Ground state of 9 logarithmic charges on the interval (0, 1) beside 2 fixed charges

9 classical unit charges move on the interval (0, 1), with the pair energy −ln|x − x′|. Each also has the energy U(x) = −2 ln|x| − 3 ln|x − 1|, from a charge 2 fixed at 0 and a charge 3 fixed at 1. Find the lowest energy E₀, and how close small clusters come to it from below.

Bounds are rounded outwards (lower ones down, upper ones up). Gaps come from the printed bounds.

With the order fixed, every term is convex, so the energy lies above its tangent plane and a stationary point is that sector's minimum. Following Stieltjes, let y = Π(x − x_i). The force on x_i from the other mobile charges is y″/(2y′), and must equal U′ = −2/x − 3/(x − 1). So (x² − x)y″ + (10x − 4)y′ vanishes at all 9 zeros of y, and is a multiple of y. The leading power fixes the factor as 162.

The operator acts as x ↦ 10x − 4, x² ↦ 22x² − 10x, x³ ↦ 36x³ − 18x², x⁴ ↦ 52x⁴ − 28x³, x⁵ ↦ 70x⁵ − 40x⁴, x⁶ ↦ 90x⁶ − 54x⁵, x⁷ ↦ 112x⁷ − 70x⁶, x⁸ ↦ 136x⁸ − 88x⁷, x⁹ ↦ 162x⁹ − 108x⁸. Matching powers from the top, each coefficient is the one before times −54/13, −44/25, −35/36, −27/46, −4/11, −2/9, −9/70, −5/76, −2/81, so y is proportional to the shifted Jacobi polynomial 142025x⁹ − 589950x⁸ + 1038312x⁷ − 1009470x⁶ + 592515x⁵ − 215460x⁴ + 47880x³ − 6156x² + 405x − 10, with zeros at 0.057, 0.13, 0.223, 0.332, 0.451, 0.573, 0.691, 0.801, 0.896.

The energy needs only symmetric functions. The discriminant Π(x_i − x_j)² is 2⁸·3¹⁸·5⁻²⁴·7⁸·13⁻⁹·19⁻⁹·23⁻¹³, while |y(0)| = 2·5⁻¹·13⁻¹·19⁻¹·23⁻¹ and |y(1)| = 5⁻²·7·19⁻¹·23⁻¹. So
E₀ = −6 ln 2 − 9 ln 3 + 20 ln 5 − 7 ln 7 + 6.5 ln 13 + 9.5 ln 19 + 11.5 ln 23,
which lies between 85.223518 and 85.223519.

Cluster bounds, for comparison. Averaging over all subsets of m charges, E is 72/(m(m − 1)) times the mean energy of a subset in the weaker field tU, with t = (m − 1)/8. The same equation gives a subset's minimum, here for some of the m. The last column is the gap per pair, relative to the unit coupling.
m | t | polynomial | best positions | minimum | factor | lower bound | gap
2 | 1/8 | 39x² − 36x + 4 | 0.129, 0.794 | 1.62187 | 36 | 58.387 | 75%
3 | 1/4 | 429x³ − 594x² + 216x − 16 | 0.099, 0.45, 0.835 | 5.83166 | 12 | 69.979 | 42%
4 | 3/8 | 6045x⁴ − 11160x³ + 6696x² − 1440x + 80 | 0.084, 0.308, 0.598, 0.857 | 12.57602 | 6 | 75.456 | 27%
6 | 5/8 | … | 0.068, 0.193, 0.359, 0.545, 0.726, 0.879 | 33.79881 | 12/5 | 81.117 | 11%
8 | 7/8 | … | 0.06, 0.145, 0.255, 0.383, 0.52, 0.656, 0.783, 0.891 | 65.45515 | 9/7 | 84.156 | 3.0%